Casimir bounds for Cu₄ as a butterfly

All 4 sites are Cu²⁺ (s = 1/2). H = Σ J Sᵢ·Sⱼ over 5 bonds (model values, cm⁻¹):
J = 100 on 1–2
J = 40 on 1–3, 1–4, 2–3, 2–4
Bound E₀, the lowest of its 16 energies, by splitting H into solvable pieces.

Bounds are rounded outwards (lower ones down, upper ones up). Gaps come from the printed bounds.

If H is a sum of pieces, E₀ is at least the sum of their lowest eigenvalues. S(A) sums the spins on the sites A, so S(A)² = Σ s(s+1) + 2Σ Sᵢ·Sⱼ. Two such spins of sizes a and b, coupled to c (written a ⊗ b → c), have S(A)·S(B) = [c(c+1) − a(a+1) − b(b+1)]/2. Images are under the 4 symmetries generated by (3 4) and (1 2).

Minimizing each bond, E₀ ≥ −100×(1/2)×(1/2 + 1) − 4×40×(1/2)×(1/2 + 1) = −195. That would need S₁·S(2,3,4) = −3×0.75 = −2.25, below its minimum −1.25.

A star is a site with some of its neighbours. A linear program shares the couplings among stars:
  40 S₁·S(2,3,4) ≥ −40×(1/2)×(3/2 + 1) = −50; likewise S₂·S(1,3,4)
  20 S₁·S₂ ≥ −20×(1/2)×(1/2 + 1) = −15
Pairs in several pieces get their full J: 2×40 + 20 = 100 on 1–2 (and pairs equivalent by symmetry). So E₀ ≥ −2×50 − 15 = −115. No weights do better: ⟨Sᵢ·Sⱼ⟩ = −0.75 on 1–2; −0.25 on 1–3, 1–4, 2–3, 2–4 obeys all such inequalities at this energy. But it makes S(1,2,3)² = 2.25 + 2×(−0.75 − 2×0.25) = −0.25, below its minimum 0.75.

Adding triangles:
  20 S(1,2,3)² ≥ 20×(1/2)×(3/2) = 15; likewise S(1,2,4)²
  20 S₁·S₂ ≥ −20×(1/2)×(1/2 + 1) = −15
Pairs in several pieces get their full J: 2×40 + 20 = 100 on 1–2 (and pairs equivalent by symmetry). Subtract the squares' s(s+1) terms, 120×0.75 = 90. So E₀ ≥ 2×15 − 15 − 90 = −75.

Any state's mean energy bounds E₀ from above. A collinear state with 2 down frustrates 1–3, 1–4 and gives −25 − 2×10 + 2×10 = −25. In a coupled state Sᵢ acts as gᵢS(A) (projection theorem), with g = 1 at first. Joining A to B adds the energy K times the product S(A)·S(B), where K = Σ J gᵢgⱼ over the bonds between them:
  S₃ with S₄, 1/2 ⊗ 1/2 → 0: product (0 − 0.75 − 0.75)/2 = −0.75, K = 0, energy 0.
  S₁ with S₂, 1/2 ⊗ 1/2 → 0: product (0 − 0.75 − 0.75)/2 = −0.75, K = 100, energy −75.
So E₀ ≤ −75, with S = 0.

method | certified E₀ | relative gap to −75.000
5 bonds | ≥ −195.000 | 160%
+ 10 stars | ≥ −115.000 | 53%
+ 2 triangles | ≥ −75.000 | 0
SDP, ⟨O†O⟩ ≥ 0 for O linear in the spins (3 moments, <0.1 s) | ≥ −99.001 | 32%
SDP, O quadratic (5 moments, <0.1 s) | ≥ −75.0001 | <0.001%
collinear | ≤ −25.000 | 67%
coupled | ≤ −75.000 | 0

The bounds meet: E₀ = −75 cm⁻¹ exactly, and the coupled state minimizes every piece of the last split at once.